A particle in a polyiamond of 45 triangles

·· ·· ·· ▲A ▼B ▲C ·· ·· ·· ▲D
·· ▼E ▲F ▼G ▲H ▼I ▲J ▼K ▲L ▼M
▼N ▲O ▼P ▲Q ▼R ▲S ▼T ▲U ▼V ▲W
▲X ▼Y ▲Z ▼a ▲b ▼c ▲d ▼e ▲f ··
▼g ▲h ▼i ▲j ▼k ▲l ▼m ▲n ▼o ··
·· ▼p ·· ▼q ▲r ▼s ·· ·· ·· ··

These equilateral triangles of side 1 are joined along their common edges. Bound the lowest eigenvalue λ₁ of the continuum −∇² with hard walls. Which corners limit the accuracy?

Bounds are rounded outwards (lower ones down, upper ones up), and the tabulated levels μ are rounded down. Gaps come from the printed bounds.

The area is 45√3/4, so Faber–Krahn gives λ₁ ≥ 0.9324. Along the three lattice directions, chord lengths ℓ are at most (6, 5, 5) in U, d, e, l and m; (5, 5, 5) in F, G, H, I, J, P, Q, R, S, T, a, b, c and k; (5, 5, 4) in O, Y, Z, i and j. Each chord costs at least π²/ℓ², |∇ψ|² is 2/3 of the three squared derivatives' sum, and no triangle, listed or not, has a smaller Σ1/ℓ² than the first, so λ₁ ≥ (2π²/3)(1/36 + 1/25 + 1/25) ≥ 0.7091.

Crouzeix–Raviart functions are linear on each triangle and match only at edge midpoints. Their lowest level μ obeys μu = 16u − 4s, where s sums u over the other edges of an edge's two triangles. By Collatz–Wielandt, the largest s/u for any positive u on the 56 inner edges bounds μ from below:

edge | u | s | s/u ≤
AB | 13 | 33 + 13 = 46 | 3.539
AG | 33 | 13 + 49 + 62 = 124 | 3.758
BC | 13 | 13 + 35 = 48 | 3.693
CI | 35 | 13 + 63 + 54 = 130 | 3.715
DM | 4 | 15 | 3.750
EF | 29 | 49 + 58 = 107 | 3.690
FG | 49 | 33 + 29 + 58 + 62 = 182 | 3.715
FP | 58 | 29 + 49 + 58 + 82 = 218 | 3.759
GH | 62 | 33 + 49 + 63 + 85 = 230 | 3.710
HI | 63 | 35 + 62 + 85 + 54 = 236 | 3.747
HR | 85 | 62 + 63 + 96 + 98 = 319 | 3.753
IJ | 54 | 35 + 63 + 38 + 67 = 203 | 3.760
JK | 38 | 54 + 67 + 22 = 143 | 3.764
JT | 67 | 54 + 38 + 89 + 70 = 251 | 3.747
KL | 22 | 38 + 15 + 28 = 81 | 3.682
LM | 15 | 4 + 22 + 28 = 54 | 3.600
LV | 28 | 22 + 15 + 47 + 20 = 104 | 3.715
NO | 29 | 58 + 49 = 107 | 3.690
OP | 58 | 58 + 29 + 49 + 82 = 218 | 3.759
OY | 49 | 29 + 58 + 34 + 62 = 183 | 3.735
PQ | 82 | 58 + 58 + 96 + 96 = 308 | 3.757
QR | 96 | 85 + 82 + 96 + 98 = 361 | 3.761
Qa | 96 | 82 + 96 + 85 + 97 = 360 | 3.750
RS | 98 | 85 + 96 + 89 + 99 = 369 | 3.766
ST | 89 | 67 + 98 + 99 + 70 = 334 | 3.753
Sc | 99 | 98 + 89 + 98 + 87 = 372 | 3.758
TU | 70 | 67 + 89 + 47 + 59 = 262 | 3.743
UV | 47 | 28 + 70 + 59 + 20 = 177 | 3.766
Ue | 59 | 70 + 47 + 66 + 37 = 220 | 3.729
VW | 20 | 28 + 47 = 75 | 3.750
XY | 34 | 49 + 15 + 62 = 126 | 3.706
Xg | 15 | 34 + 20 = 54 | 3.600
YZ | 62 | 49 + 34 + 85 + 65 = 233 | 3.759
Za | 85 | 96 + 62 + 65 + 97 = 320 | 3.765
Zi | 65 | 62 + 85 + 42 + 55 = 244 | 3.754
ab | 97 | 96 + 85 + 98 + 86 = 365 | 3.763
bc | 98 | 99 + 97 + 86 + 87 = 369 | 3.766
bk | 86 | 97 + 98 + 64 + 64 = 323 | 3.756
cd | 87 | 99 + 98 + 66 + 64 = 327 | 3.759
de | 66 | 59 + 87 + 64 + 37 = 247 | 3.743
dm | 64 | 87 + 66 + 53 + 35 = 241 | 3.766
ef | 37 | 59 + 66 + 14 = 139 | 3.757
fo | 14 | 37 + 14 = 51 | 3.643
gh | 20 | 15 + 42 + 17 = 74 | 3.700
hi | 42 | 65 + 20 + 17 + 55 = 157 | 3.739
hp | 17 | 20 + 42 = 62 | 3.648
ij | 55 | 65 + 42 + 64 + 36 = 207 | 3.764
jk | 64 | 86 + 55 + 36 + 64 = 241 | 3.766
jq | 36 | 55 + 64 + 14 = 133 | 3.695
kl | 64 | 86 + 64 + 53 + 35 = 238 | 3.719
lm | 53 | 64 + 64 + 35 + 35 = 198 | 3.736
ls | 35 | 64 + 53 + 14 = 131 | 3.743
mn | 35 | 64 + 53 + 14 = 131 | 3.743
no | 14 | 14 + 35 = 49 | 3.500
qr | 14 | 36 + 14 = 50 | 3.572
rs | 14 | 35 + 14 = 49 | 3.500

So μ ≥ 16 − 4×177/47 = 44/47, from UV. Liu's bound 1/λ₁ ≤ 1/μ + (0.1893h)² allows for what such functions miss on triangles of side h. With h = 1 it gives λ₁ ≥ 0.9057. From above, take a continuous piecewise linear ψ with these values on the lattice with h = 1/2, where dots lie on the wall:

                 ·   ·   ·               ·
               ·   2   2   ·           ·   ·
     ·   ·   ·   4   6   5   ·   ·   ·   0   ·
       ·   2   6   9  10   8   5   3   1   ·
 ·   ·   ·   7  12  14  13  11   7   3   ·
   ·   2   7  13  16  17  15  11   6   2   ·
     ·   6  12  16  18  17  14   8   ·   ·   ·
   ·   4   9  14  17  17  15  11   5   ·
 ·   2   6  10  13  15  14  11   7   3   ·
   ·   3   5   8  10  10   8   5   3   ·
     ·   1   ·   5   6   5   ·   ·   ·
       ·   ·   ·   2   2   ·
         ·       ·   ·   ·

With Σψ² = 6246 and Σψψ′ = 17337 over neighbouring pairs, λ₁ ≤ 32(18738 − 17337)/(18738 + 17337) ≤ 1.243. On finer meshes, the same two methods give:

h | edges | μ | lower | upper | gap/upper | time
1/2 | 247 | 1.0927 | 1.082 | 1.231 | 12% | 10 ms
1/4 | 1034 | 1.129 | 1.126 | 1.181 | 4.7% | 20 ms
1/8 | 4228 | 1.143 | 1.142 | 1.164 | 1.9% | 60 ms
1/16 | 17096 | 1.1492 | 1.1490 | 1.1574 | 0.73% | 0.9 s (also bounding λ₂ to λ₅)

The finest mesh also proves λ₂ ≥ ρ = 2.71. For a normalized trial state u of energy Λ < ρ and a field σ with div σ = −Λu, let η² = ∫|σ − ∇u|². Lehmann–Goerisch gives 1/λ₁ ≤ 1/Λ + ρη²/(Λ²(ρ − Λ)).

degree | triangles | η² | lower | upper Λ | gap/upper | time
2 | 180 | 0.016 | 1.137 | 1.165 | 2.4% | 20 ms
4 | 180 | 0.00383 | 1.1489 | 1.1556 | 0.58% | 30 ms
2 | 368, graded | 0.00205 | 1.1514 | 1.1550 | 0.31% | 20 ms
4 | 556, graded | 1.8×10⁻⁵ | 1.153167 | 1.153199 | 0.0028% | 80 ms

At a corner of angle θ, ψ grows as r to the power 180°/θ. With degree 4 and no grading, the small triangles that touch singular corners hold these shares of η²:

corner shared by | angle | exponent | share
EFNOP | 300° | 3/5 | 29.0%
UVWef | 300° | 3/5 | 28.4%
hijpq | 300° | 3/5 | 25.0%
lmns | 240° | 3/4 | 5.0%
CIJK | 240° | 3/4 | 4.9%
NOXY | 240° | 3/4 | 3.2%
AEFG | 240° | 3/4 | 3.0%
LMVW | 240° | 3/4 | 0.8%
the other nine together | – | – | 0.4%

The rest of the mesh holds 0.3%.